Bounds on the magnetization of the Kondo–Heisenberg model on a chain with triangles and three sites per cell at n = 11/9

Spin-½ electrons move on an infinite one-dimensional lattice with sites A, B and C in each cell. Each site i also has a localized spin ½, labelled i′. Each cell's bonds, with the far end's cell offset in brackets, are of five types:
  α: A–B
  β: A–C
  γ: B–C
  δ: C–B(1)
  ζ: C–C(1)
Coordination numbers are 2 for A, 3 for B, and 5 for C.

  H = Σ_bonds [−t T_ij + J′ S_i′·S_j′] + Σ_sites J_K S_i·S_i′,

with T_ij = Σ_σ (c†_iσ c_jσ + h.c.), n_i = n_i↑ + n_i↓ and S_i the spin at i. Here t = 1, J′ = 0.5 and J_K = 4. There are n = 11/9 electrons per site, or 11/3 per cell. Let m be twice the total Sᶻ per site, and e(m) the lowest energy per site at that m. How large can m be in a ground state, with and without a field term −b m?

Bounds are rounded outwards (lower ones down, upper ones up), the lines' intercepts down and trial values Φ up. Percentages come from the printed numbers, and the percentage of saturation is rounded up.

Lower bounds come from Anderson's argument. In a symmetry-averaged state equivalent terms have equal means, so one cell of H − μ Σ n_i − 2bSᶻ has the same mean as any cluster operator h with the same total coefficient for each type of term. That mean is at least the lowest level of h over all particle numbers, or the sum of these if several clusters share h. The coefficients are optimized on the sites A0 B0 C0 (I) and C0 B1 C1 (II), and then on C0 A1 B1 C1, in 1 s a point. Sites are named by position, so B1 is site B of cell 1. Upper bounds are from matrix-product states of bond dimension up to 56. The gap between the two is given relative to the energy 0.503 that the lowest trial state gains over uncorrelated sites, filled at random so as to minimize just the on-site terms. These have energy −2.333.

At m = 2/3, with sites numbered from 1 as listed, the coefficients on three sites, at μ = 1.9 and b = 1.72, round to
  h on I = −T_12 − T_13 − 0.47 T_23 + 4 S_1·S_1′ + 1.45 S_2·S_2′ + 0.71 S_3·S_3′ + 0.5 S_1′·S_2′ + 0.5 S_1′·S_3′ + 0.04 S_2′·S_3′ − 1.9 n_1 − 0.69 n_2 − 0.48 n_3 − 3.44 Sᶻ_1 − 3.44 Sᶻ_1′ − 1.41 Sᶻ_2 − 1.37 Sᶻ_2′ − 0.64 Sᶻ_3 − 0.88 Sᶻ_3′.
  h on II = −0.53 T_23 − T_12 − T_13 + 2.55 S_2·S_2′ + 2.2 S_1·S_1′ + 1.09 S_3·S_3′ + 0.46 S_2′·S_3′ + 0.5 S_1′·S_2′ + 0.5 S_1′·S_3′ − 1.21 n_2 − 0.77 n_1 − 0.65 n_3 − 2.03 Sᶻ_2 − 2.07 Sᶻ_2′ − 1.88 Sᶻ_1 − 0.92 Sᶻ_3 − 1.61 Sᶻ_1′ − 0.95 Sᶻ_3′.
With 0, 1, 2, … electrons the lowest levels are about −2.59, −6.55, −8.86, −9.345, −9.350, −9.24, −8.73 on I; −1.95, −5.06, −7.50, −8.429, −8.430, −8.30, −7.21 on II. The proved minima give e ≥ [−9.3496 − 8.4298 + 1.9 × 11/3 + 1.72 × 2]/3 ≥ −2.458. A separate certificate, not shown, has less rounded coefficients, and its own minima over all particle numbers give −2.457.

At m = 14/9, the coefficients on three sites, at μ = 0.89 and b = 2.89, round to
  h on I = −T_12 − T_13 − 0.3 T_23 + 4 S_1·S_1′ + 1.99 S_2·S_2′ + 1.04 S_3·S_3′ + 0.5 S_1′·S_2′ + 0.5 S_1′·S_3′ + 0.29 S_2′·S_3′ − 0.89 n_1 − 0.32 n_2 − 0.07 n_3 − 5.78 Sᶻ_1 − 5.78 Sᶻ_1′ − 2.74 Sᶻ_2 − 3 Sᶻ_2′ − 1.42 Sᶻ_3 − 1.66 Sᶻ_3′.
  h on II = −0.7 T_23 − T_12 − T_13 + 2.01 S_2·S_2′ + 1.66 S_1·S_1′ + 1.3 S_3·S_3′ + 0.21 S_2′·S_3′ + 0.5 S_1′·S_2′ + 0.5 S_1′·S_3′ − 0.57 n_2 − 0.43 n_1 − 0.39 n_3 − 3.04 Sᶻ_2 − 2.78 Sᶻ_2′ − 2.6 Sᶻ_1 − 1.76 Sᶻ_3 − 2.52 Sᶻ_1′ − 1.6 Sᶻ_3′.
The levels are about −4.90, −8.51, −9.71, −10.283, −10.284, −9.52, −7.46 on I; −3.15, −6.26, −7.93, −8.445, −8.446, −7.45, −5.93 on II. The proved minima give e ≥ [−10.2842 − 8.4462 + 0.89 × 11/3 + 2.89 × 14/3]/3 ≥ −0.661. A separate certificate with less rounded coefficients gives −0.660.

The table's other lower bounds, including all those on 4 sites, come from separate certificates that are not shown. Unless stated otherwise, what follows uses the better lower bound in each row. Full polarization is m = 16/9. Each certificate holds at every m, as a line of slope b below e(m).
m | lower bound, 3 sites | lower bound, 4 sites | upper bound | gap | the better bound's line
0 | −3.114 | −2.965 | −2.836 | 26% | −2.965
2/3 | −2.457 | −2.306 | −2.115 | 38% | −3.558 + 1.877m
8/9 | −2.053 | −1.879 | −1.704 | 35% | −3.63 + 1.969m
10/9 | −1.612 | −1.433 | −1.270 | 32% | −3.717 + 2.055m
4/3 | −1.159 | −0.953 | −0.799 | 31% | −3.947 + 2.245m
14/9 | −0.660 | −0.415 | −0.315 | 20% | −4.265 + 2.475m
16/9 | 0.153 | 0.167 | 0.354 | 37% | –
At full polarization any large enough b will do, so no line is listed.

Without a field, no line may lie above a trial energy at the ground state's m. Here the state with m = 0 reaches −2.836, so m ≤ (−2.836 + 3.558)/1.877 ≤ 0.39. That is 22% of saturation at most. By convexity and spin reversal e(0) is the minimum, so full polarization costs at least 0.167 + 2.836 = 3.003 and at most 0.354 + 2.965 = 3.319 per site. To beat the state with m = 4/3, saturation needs b ≥ (0.167 + 0.799)/(4/9) ≥ 2.173.

In a field, m minimizes e − bm. A line a + sm and a trial value Φ of e − bm then require a + (s − b)m ≤ Φ.
  At b = 0.5 the state with m = 0 reaches −2.836, so m ≤ (−2.836 + 3.558)/(1.877 − 0.5) ≤ 0.53.
  At b = 1 the state with m = 0 reaches −2.836, so m ≤ (−2.836 + 3.630)/(1.969 − 1) ≤ 0.82.
  At b = 1.5 the state with m = 2/3 reaches −3.115, so m ≥ (−3.115 + 2.965)/(0 − 1.5) ≥ 0.10 and m ≤ (−3.115 + 3.717)/(2.055 − 1.5) ≤ 1.09.
  At b = 2 the state with m = 10/9 reaches −3.492, so m ≥ (−3.492 + 2.965)/(0 − 2) ≥ 0.26 and m ≤ (−3.492 + 4.265)/(2.475 − 2) ≤ 1.63.

Convexity also brackets the field that holds a given m between chords:
  m = 2/3: b ≥ (−2.306 + 2.836)/(2/3) ≥ 0.79 and b ≤ (−0.315 + 2.306)/(8/9) ≤ 2.24
  m = 8/9: b ≥ (−1.879 + 2.836)/(8/9) ≥ 1.07 and b ≤ (−0.315 + 1.879)/(2/3) ≤ 2.35
  m = 10/9: b ≥ (−1.433 + 2.115)/(4/9) ≥ 1.53 and b ≤ (−0.315 + 1.433)/(4/9) ≤ 2.52
  m = 4/3: b ≥ (−0.953 + 2.115)/(2/3) ≥ 1.74 and b ≤ (−0.315 + 0.953)/(2/9) ≤ 2.88
  m = 14/9: b ≥ (−0.415 + 1.704)/(2/3) ≥ 1.93 and b ≤ (0.354 + 0.415)/(2/9) ≤ 3.47